Bounds on LiHe₂H⁶⁺ (line, R = 2 bohr) carried over from other molecules

Two electrons move in the continuum around fixed nuclei: Li, H, He(1) and He(2) lie on a line in that order, with spacing R, where R = 2. In atomic units Ĥ = h₁ + h₂ + 1/r₁₂, with h = −∇²/2 − 3/r_Li − 1/r_H − 2/r_He(1) − 2/r_He(2). Energies omit the nuclear repulsion, 2/2 + 3/2 + 4/2 + 2/4 + 6/4 + 6/6 = 7.5. The point group is C∞v, of whose rotations about the z axis only multiples of 45° are used to sort the states. How well do certified results for other charges and sizes bound the energy E of its lowest singlet and triplet, with no new integral?

Bounds are rounded outwards (lower ones down, upper ones up), with L/κ and its weighted sum rounded down and the cost of missing charge up. Percentages come from the printed numbers.

Let another molecule have the certified lower bound L, and fit on some of these centres when enlarged κ times. Scaling gives κT − ΣZ/r + 1/r₁₂ ≥ L/κ with its charges Z, where T is the kinetic energy. From a library of solved molecules of comparable charge and size, a linear program picks some, with weights w that use no more repulsion than Ĥ has (Σw ≤ 1), and leave a share t = 1 − Σwκ ≥ 0 of T. If charges totalling z are missing once w is rounded down, they and tT are bounded like a hydrogenic atom, which costs z²/t for singlets and 5z²/(8t) for triplets. Then E is at least Σ wL/κ less that cost. Each row names a molecule, its charges and the centres that it is put on, and κ is the first two centres' distance here over that in the molecule (rounded up if irrational). The linear program is run with molecules of up to two, three and then four centres, and a run is left out if it closes under a tenth of the remaining gap to the direct upper bound below.

singlets of diatomics | L | κ | Z at Li | Z at H | Z at He(1) | Z at He(2) | L/κ | w
BeHe⁴⁺ (4, 2) on Li, H | −14.991 | 2/3 = 2/3 | 4 | 2 | 0 | 0 | −22.487 | 0.401
BeLi⁵⁺ (4, 3) on Li, H | −16.063 | 2/2.5 = 0.8 | 4 | 3 | 0 | 0 | −20.079 | 0.035
Be₂⁶⁺ (4, 4) on Li, He(2) | −18.805 | 6/2.5 = 2.4 | 4 | 0 | 0 | 4 | −7.836 | 0.033
B₂⁸⁺ (5, 5) on He(1), He(2) | −29.508 | 2/2 = 1 | 0 | 0 | 5 | 5 | −29.508 | 0.373
NH⁶⁺ (7, 1) on Li, He(1) | −45.582 | 4/2.5 = 1.6 | 7 | 0 | 1 | 0 | −28.489 | 0.133
OBe¹⁰⁺ (8, 4) on Li, H | −65.566 | 2/1.25 = 1.6 | 8 | 4 | 0 | 0 | −40.979 | 0.022
weighted sum |  | 14933/15000 | 2.983 | 0.995 | 1.998 | 1.997 | −25.6757 | 0.997

With z = 0.017 + 0.005 + 0.002 + 0.003 and t = 67/15000, E ≥ −25.6757 − 0.1633 = −25.8390.

singlets of up to four centres | L | κ | Z at Li | Z at H | Z at He(1) | Z at He(2) | L/κ | w
Li₂H₂⁶⁺ (3, 1, 1, 3) on Li, H, He(1), He(2) | −11.342 | 2/2 = 1 | 3 | 1 | 1 | 3 | −11.342 | 0.5
Li₂H₂⁶⁺ (3, 1, 3, 1) on Li, H, He(1), He(2) | −11.924 | 2/2 = 1 | 3 | 1 | 3 | 1 | −11.924 | 0.5
weighted sum |  | 1 | 3 | 1 | 2 | 2 | −11.6330 | 1

No charge is missing, so E ≥ −11.6330. From above, the library's best singlet trial function for this shape, that of CH₃⁷⁺ (6, 1, 1, 1) on Li, H, He(1), He(2), with κ = 2, has T ≤ 32.378, 1/r₁₂ ≤ 3.437 and Σ1/r ≥ 11.368 at Li, 2.014 at H, 1.003 at He(1) and 0.668 at He(2), so E ≤ 32.378/2² + (3.437 − 3·11.368 − 2.014 − 2·1.003 − 2·0.668)/2 ≤ −9.917.

triplets of diatomics | L | κ | Z at Li | Z at H | Z at He(1) | Z at He(2) | L/κ | w
BeLi⁵⁺ (4, 3) on He(2), He(1) | −14.909 | 2/2.5 = 0.8 | 0 | 0 | 3 | 4 | −18.637 | 0.329
BHe⁵⁺ (5, 2) on Li, H | −17.010 | 2/2.5 = 0.8 | 5 | 2 | 0 | 0 | −21.263 | 0.382
BLi⁶⁺ (5, 3) on Li, He(1) | −19.815 | 4/2.5 = 1.6 | 5 | 0 | 3 | 0 | −12.385 | 0.109
C₂¹⁰⁺ (6, 6) on He(1), He(2) | −43.352 | 2/1.5 = 4/3 | 0 | 0 | 6 | 6 | −32.514 | 0.113
OBe¹⁰⁺ (8, 4) on Li, H | −49.039 | 2/1.25 = 1.6 | 8 | 4 | 0 | 0 | −30.650 | 0.041
FLi¹⁰⁺ (9, 3) on Li, H | −55.059 | 2/1.25 = 1.6 | 9 | 3 | 0 | 0 | −34.412 | 0.022
weighted sum |  | 373/375 | 2.981 | 0.994 | 1.992 | 1.994 | −21.2918 | 0.996

With z = 0.019 + 0.006 + 0.008 + 0.006 and t = 2/375, E ≥ −21.2918 − 0.1783 = −21.4701.

triplets of up to three centres | L | κ | Z at Li | Z at H | Z at He(1) | Z at He(2) | L/κ | w
BeHeH⁵⁺ (4, 1, 2) on Li, H, He(1) | −12.305 | 2/2 = 1 | 4 | 1 | 2 | 0 | −12.305 | 0.272
CHeH⁷⁺ (6, 1, 2) on Li, H, He(1) | −24.602 | 2/1.5 = 4/3 | 6 | 1 | 2 | 0 | −18.452 | 0.209
CHeH⁷⁺ (6, 1, 2) on He(2), He(1), H | −24.602 | 2/1.5 = 4/3 | 0 | 2 | 1 | 6 | −18.452 | 0.063
BLi⁶⁺ (5, 3) on Li, H | −19.815 | 2/2.5 = 0.8 | 5 | 3 | 0 | 0 | −24.769 | 0.13
BLi⁶⁺ (5, 3) on He(2), He(1) | −19.815 | 2/2.5 = 0.8 | 0 | 0 | 3 | 5 | −24.769 | 0.324
weighted sum |  | 1871/1875 | 2.992 | 0.997 | 1.997 | 1.998 | −19.6111 | 0.998

With z = 0.008 + 0.003 + 0.003 + 0.002 and t = 4/1875, E ≥ −19.6111 − 0.0750 = −19.6861.

triplets of up to four centres | L | κ | Z at Li | Z at H | Z at He(1) | Z at He(2) | L/κ | w
He₃H⁵⁺ (2, 2, 1, 2) on He(2), He(1), H, Li | −6.503 | 2/2.5 = 0.8 | 2 | 1 | 2 | 2 | −8.129 | 1
weighted sum |  | 0.8 | 2 | 1 | 2 | 2 | −8.1290 | 1

With z = 1 and t = 0.2, E ≥ −8.1290 − 3.1250 = −11.2540. From above, the library's best triplet trial function for this shape, that of He₃H⁵⁺ (2, 2, 1, 2) on He(2), He(1), H, Li, with κ = 0.8, has T ≤ 3.853, 1/r₁₂ ≤ 0.198 and Σ1/r ≥ 0.673 at He(2), 2.046 at He(1), 0.798 at H and 2.156 at Li, so E ≤ 3.853/0.8² + (0.198 − 2·0.673 − 2·2.046 − 0.798 − 3·2.156)/0.8 ≤ −9.612.

Solving this system directly shows the losses. In brackets is each bound's distance from the direct upper bound, relative to the ionization energy (the ion's ground energy, from a separate trial function, less this level's upper bound: −5.839 + 9.971 = 4.132 for ¹Σ⁺, −5.839 + 9.887 = 4.048 for ³Σ⁺):

spin | direct enclosure | direct, without electron repulsion | carried lower bounds | carried upper bound
singlet | [−9.971716, −9.971047] | −11.696 (42%) | −25.8390 (384%), −11.6330 (40%) | −9.917 (1.3%)
triplet | [−9.887609, −9.887442] | −10.151 (6.5%) | −21.4701 (286%), −19.6861 (242%), −11.2540 (34%) | −9.612 (6.8%)